A sum of squares for the transverse-field Ising model on an infinite stub chain

Each site has a spin ½ with Pauli matrices X, Y, Z, and a string is a product of these. H is the sum of h over all shifts of the site numbers by multiples of 3. Enclose the ground-state energy per cell, e₀, for
  (a) h = 3Z₁Z₂ + 3Z₁Z₃ + 2Z₃Z₄ − 3X₁ − 2X₂ − X₃
  (b) h = −Z₁Z₂ − 2Z₁Z₃ − 2Z₃Z₄ − 2X₁ − 2X₂ − X₃

Bounds are rounded outwards (lower ones down, upper ones up). Unless stated otherwise, percentages come from the rounded numbers as printed.

(a) Giving each term its own lowest eigenvalue, e₀ ≥ −14. The aim is to write the energy as a constant plus squares A†A, whose means cannot be negative. H is unchanged by shifts. Average the ground state over them, and write ≃ between operators that then have equal means. In A†A, two strings with real coefficients leave a cross term only if they commute, and a relative factor i reverses that. Take
  A₁ = 10 + 2Z₁Z₂ + 7Z₁Z₃ − 7X₁ + 2iY₁Z₂ + Z₂Z₃
    A₁†A₁ = 207 + 82Z₁Z₂ + 144Z₁Z₃ − 132X₁ + 48Z₂Z₃ + 14X₁Z₂Z₃
  A₂ = 6 − 4X₄ − 2iZ₁Y₃ + 3iY₃Z₄ − 5Z₁Z₄
    A₂†A₂ = 90 − 48X₄ − 72Z₁Z₄ − 24Y₃Y₄ ≃ 90 − 48X₁ − 72Z₁Z₄ − 24Y₃Y₄
  A₃ = 8 + 4Z₁Z₂ − 5X₂ − iY₁Z₃ − 2Z₂Z₃
    A₃†A₃ = 110 + 64Z₁Z₂ − 80X₂ − 32Z₂Z₃ − 8X₁Z₂Z₃ − 16Z₁Z₃
  A₄ = 3Z₁ + 10Z₃ + 6Z₄ − 3iY₃ − 2iY₄
    A₄†A₄ = 158 + 60Z₁Z₃ + 36Z₁Z₄ + 120Z₃Z₄ − 60X₃ − 24X₄ + 12Y₃Y₄ ≃ 158 + 60Z₁Z₃ + 36Z₁Z₄ + 120Z₃Z₄ − 60X₃ − 24X₁ + 12Y₃Y₄
Let W = 2A₁†A₁ + A₂†A₂ + 3A₃†A₃ + 2A₄†A₄, and compare it with the energy term by term:
operator | coefficient in W | in 120h
Z₁Z₂ | 2·82 + 3·64 = 356 | 360
Z₁Z₃ | 2·144 + 3·(−16) + 2·60 = 360 | 360
Z₃Z₄ | 2·120 = 240 | 240
X₁ | 2·(−132) − 48 + 2·(−24) = −360 | −360
X₂ | 3·(−80) = −240 | −240
X₃ | 2·(−60) = −120 | −120
Z₂Z₃ | 2·48 + 3·(−32) = 0 | 0
X₁Z₂Z₃ | 2·14 + 3·(−8) = 4 | 0
Z₁Z₄ | −72 + 2·36 = 0 | 0
Y₃Y₄ | −24 + 2·12 = 0 | 0
1 | 2·207 + 90 + 3·110 + 2·158 = 1150 | 0
So 120h ≃ W − 1150 + 4Z₁Z₂ − 4X₁Z₂Z₃. As ⟨W⟩ ≥ 0 and no string's mean exceeds 1 in size, e₀ ≥ (−1150 − 4 − 4)/120 = −9.65.

For an upper bound, take these blocks side by side (unnormalized, with Z = 1 on ↑), repeated every three sites:
  |↑⟩ + 5|↓⟩ on site 1, with ⟨X₁⟩ = 5/13, ⟨Z₁⟩ = −12/13
  3|↑⟩ + |↓⟩ on site 2, with ⟨X₂⟩ = 3/5, ⟨Z₂⟩ = 4/5
  7|↑⟩ + |↓⟩ on site 3, with ⟨X₃⟩ = 7/25, ⟨Z₃⟩ = 24/25
A term's mean is the product of its parts' means in the blocks. This gives ⟨h⟩ = 3·(−12/13)·(4/5) + 3·(−12/13)·(24/25) + 2·(24/25)·(−12/13) − 3·(5/13) − 2·(3/5) − 7/25 = −9.28.

Hence −9.65 ≤ e₀ ≤ −9.28, a gap of 4.0% of the trial energy's depth below the spectrum's mean (at 0). A ring of 12 sites gives −9.338 (uncertified). Of the unrounded lower bound's slack in that ring, in shares rounded to add up, the squares in turn hold 25%, 29%, 8%, 27%, and the leftover terms 11%.

(b) Term by term, e₀ ≥ −10. Average as before. Take
  A₁ = 3Z₁Z₃ − 2X₃ − 3iZ₁Y₃ − 2Z₁Z₄
    A₁†A₁ = 26 − 18X₃ − 12Z₃Z₄ − 12Z₁Z₃ + 8Z₁X₃Z₄
  A₂ = 10 − 3Z₄Z₅ − 9X₅ − Z₃Z₅
    A₂² = 191 − 60Z₄Z₅ − 180X₅ − 20Z₃Z₅ + 6Z₃Z₄ ≃ 191 − 60Z₁Z₂ − 180X₂ − 20Z₃Z₅ + 6Z₃Z₄
  A₃ = 6 − 4Z₁Z₃ − 3X₁ + iY₃Z₄
    A₃†A₃ = 62 − 48Z₁Z₃ − 36X₁ − 8Z₁X₃Z₄
  A₄ = 6 − 4Z₃Z₄ − Z₄Z₅ − 3X₄ + iZ₁Y₃
    A₄†A₄ = 63 − 48Z₃Z₄ − 12Z₄Z₅ − 36X₄ + 8Z₃Z₅ − 8Z₁X₃Z₄ ≃ 63 − 48Z₃Z₄ − 12Z₁Z₂ − 36X₁ + 8Z₃Z₅ − 8Z₁X₃Z₄
Let W = 10A₁†A₁ + 2A₂² + 5A₃†A₃ + 5A₄†A₄:
operator | in W | in 180h
Z₁Z₂ | 2·(−60) + 5·(−12) = −180 | −180
Z₁Z₃ | 10·(−12) + 5·(−48) = −360 | −360
Z₃Z₄ | 10·(−12) + 2·6 + 5·(−48) = −348 | −360
X₁ | 5·(−36) + 5·(−36) = −360 | −360
X₂ | 2·(−180) = −360 | −360
X₃ | 10·(−18) = −180 | −180
Z₁X₃Z₄ | 10·8 + 5·(−8) + 5·(−8) = 0 | 0
Z₃Z₅ | 2·(−20) + 5·8 = 0 | 0
1 | 10·26 + 2·191 + 5·62 + 5·63 = 1267 | 0
So 180h ≃ W − 1267 − 12Z₃Z₄. Thus e₀ ≥ (−1267 − 12)/180 = −1279/180 ≥ −7.1056.

For an upper bound, take these blocks side by side, repeated every three sites:
  4|↑⟩ + |↓⟩ on site 1, with ⟨X₁⟩ = 8/17, ⟨Z₁⟩ = 15/17
  3|↑⟩ + 2|↓⟩ on site 2, with ⟨X₂⟩ = 12/13, ⟨Z₂⟩ = 5/13
  7|↑⟩ + |↓⟩ on site 3, with ⟨X₃⟩ = 7/25, ⟨Z₃⟩ = 24/25
This gives ⟨h⟩ = −(15/17)·(5/13) − 2·(15/17)·(24/25) − 2·(24/25)·(15/17) − 2·(8/17) − 2·(12/13) − 7/25 ≤ −6.7949.

Hence −7.1056 ≤ e₀ ≤ −6.7949, a gap of 4.6% of the trial energy's depth below the spectrum's mean (at 0). A ring of 12 sites gives −6.833. The squares hold 31%, 3%, 34%, 28%, and the leftover terms 4%.